The order of the levels of a potential that changes its power

In the continuum in three dimensions, H = −∇² + V(r) (ħ = 1, mass ½), with V(r) = 30r²/(1 + r). A level's label starts with its number of radial nodes plus one. In what order do the lowest levels come, and how short a proof does each step have?

Bounds are rounded outwards (lower ones down, upper ones up), and each staircase's heights away from the curve that it bounds, sometimes with an extra margin. Gaps between levels come from the printed numbers.

At a fixed energy ε, the reduced radial function obeys w″ = Qw, with Q = ℓ(ℓ + 1)/r² + (V − ε). By Sturm's theorem its zeros count the sector's levels below ε, and raising Q can only remove zeros. So a staircase above Q can prove that one level is below ε, and a staircase below Q that the next is above. The table lists consecutive levels from a validated integration, with the running number of states, not counting spin. It then gives the uncertified kinetic energy, the gap to the next level, between the middles of their intervals and relative to the lower one's kinetic energy, a separating ε, and the fewest steps found for the two staircases, with at most 60 each and round radii.

level | E between | states | ⟨T⟩ | gap | ε | steps
1s | 12.499 and 12.500 | 1 | 5.52 | 133% | 16 | 5 + 2
1p | 19.831 and 19.832 | 4 | 8.58 | 72% | 23 | 8 + 6
2s | 26.012 and 26.013 | 5 | 11.0 | 6.0% | – | none found
1d | 26.667 and 26.668 | 10 | 11.3 | 50% | 29 | 10 + 7
2p | 32.313 and 32.314 | 13 | 13.5 | 6.0% | – | none found
1f | 33.128 and 33.129 | 20 | 13.9 | 34% | 35 | 11 + 7
3s | 37.913 and 37.914 | 21 | 15.6 | 3.0% | – | none found
2d | 38.386 and 38.387 | 26 | 15.8 | 5.7% | – | none found
1g | 39.290 and 39.291 | 35 | 16.3 | – | – | –

Three of these pairs of staircases are written out below. On a step of height ±k², let a be k times its length. Then y = w′/w becomes k(y + k tanh a)/(k + y tanh a) for +k², and k(y − k tan a)/(k + y tan a) for −k². w starts at zero, and the last step adds a zero if it's entered with y < −k. A wall is an infinitely high step, which starts w at zero or ends the count. Each row gives the radius where a step ends, its height (proved in interval arithmetic), a, the new y and the zeros so far. The proof itself uses unrounded a and y.

For 1p < 23, Q = 2/r² − 23 + 30r²/(1 + r), and a staircase above Q must give at least one zero:
r | height | a | y | zeros
0.16 | wall | – | ∞ | 0
0.295 | 55.8 | 1.008 | 9.763 | 0
0.44 | 2 | 0.2051 | 4.194 | 0
0.85 | −8.5 | 1.195 | −0.6889 | 0
1.05 | −5 | 0.4472 | −2.067 | 0
1.3 | 0.3 | 0.1369 | −4.095 | 0
1.85 | 13.7 | 2.036 | 7.480 | 1
∞ | wall | – | – | 1

For 2s > 23, Q = 30r²/(1 + r) − 23, and a staircase below Q must give at most one zero:
r | height | a | y | zeros
0.77 | −23.1 | 3.701 | 7.679 | 1
0.96 | −13 | 0.6851 | 1.727 | 1
1.15 | −8.9 | 0.5668 | −0.1253 | 1
1.35 | −4.6 | 0.4290 | −1.137 | 1
1.6 | 0.2 | 0.1118 | −1.516 | 1
∞ | 6.5 | – | k ≈ 2.550 | 1

For 1d < 29, Q = 6/r² − 29 + 30r²/(1 + r), and a staircase above Q must give at least one zero:
r | height | a | y | zeros
0.27 | wall | – | ∞ | 0
0.43 | 55.03 | 1.187 | 8.942 | 0
0.56 | 7.33 | 0.3520 | 4.657 | 0
0.69 | −3.83 | 0.2544 | 2.562 | 0
1 | −7.94 | 0.8735 | −0.3844 | 0
1.15 | −6 | 0.3674 | −1.412 | 0
1.35 | −2.44 | 0.3124 | −2.708 | 0
1.6 | 2.89 | 0.4250 | −5.611 | 0
2.2 | 17.62 | 2.519 | 4.594 | 1
∞ | wall | – | – | 1

For 2p > 29, Q = 2/r² − 29 + 30r²/(1 + r), and a staircase below Q must give at most one zero:
r | height | a | y | zeros
0.205 | 19.6 | 0.9076 | 6.149 | 0
0.33 | −8.2 | 0.3579 | 2.816 | 0
1.1 | −16.7 | 3.147 | 2.786 | 1
1.3 | −10.1 | 0.6356 | 0.2679 | 1
1.5 | −5.8 | 0.4817 | −0.9366 | 1
1.75 | −1.2 | 0.2739 | −1.638 | 1
∞ | 5 | – | k ≈ 2.236 | 1

For 1f < 35, Q = 12/r² − 35 + 30r²/(1 + r), and a staircase above Q must give at least one zero:
r | height | a | y | zeros
0.4 | wall | – | ∞ | 0
0.59 | 43.43 | 1.252 | 7.763 | 0
0.73 | 6.05 | 0.3444 | 4.193 | 0
0.87 | −3.24 | 0.2520 | 2.331 | 0
1.2 | −7 | 0.8731 | −0.4020 | 0
1.35 | −5.14 | 0.3401 | −1.285 | 0
1.5 | −2.66 | 0.2446 | −2.106 | 0
1.65 | 0.23 | 0.07194 | −3.026 | 0
1.9 | 5.67 | 0.5953 | −5.454 | 0
2.55 | 21.8 | 3.035 | 4.956 | 1
∞ | wall | – | – | 1

For 3s > 35, Q = 30r²/(1 + r) − 35, and a staircase below Q must give at most two zeros:
r | height | a | y | zeros
0.7 | −35.1 | 4.147 | 3.758 | 1
1.25 | −26.4 | 2.826 | 7.141 | 2
1.45 | −14.2 | 0.7537 | 1.297 | 2
1.6 | −9.3 | 0.4574 | −0.1685 | 2
1.75 | −5.5 | 0.3518 | −1.057 | 2
2 | −1.6 | 0.3162 | −2.025 | 2
∞ | 4.9 | – | k ≈ 2.214 | 2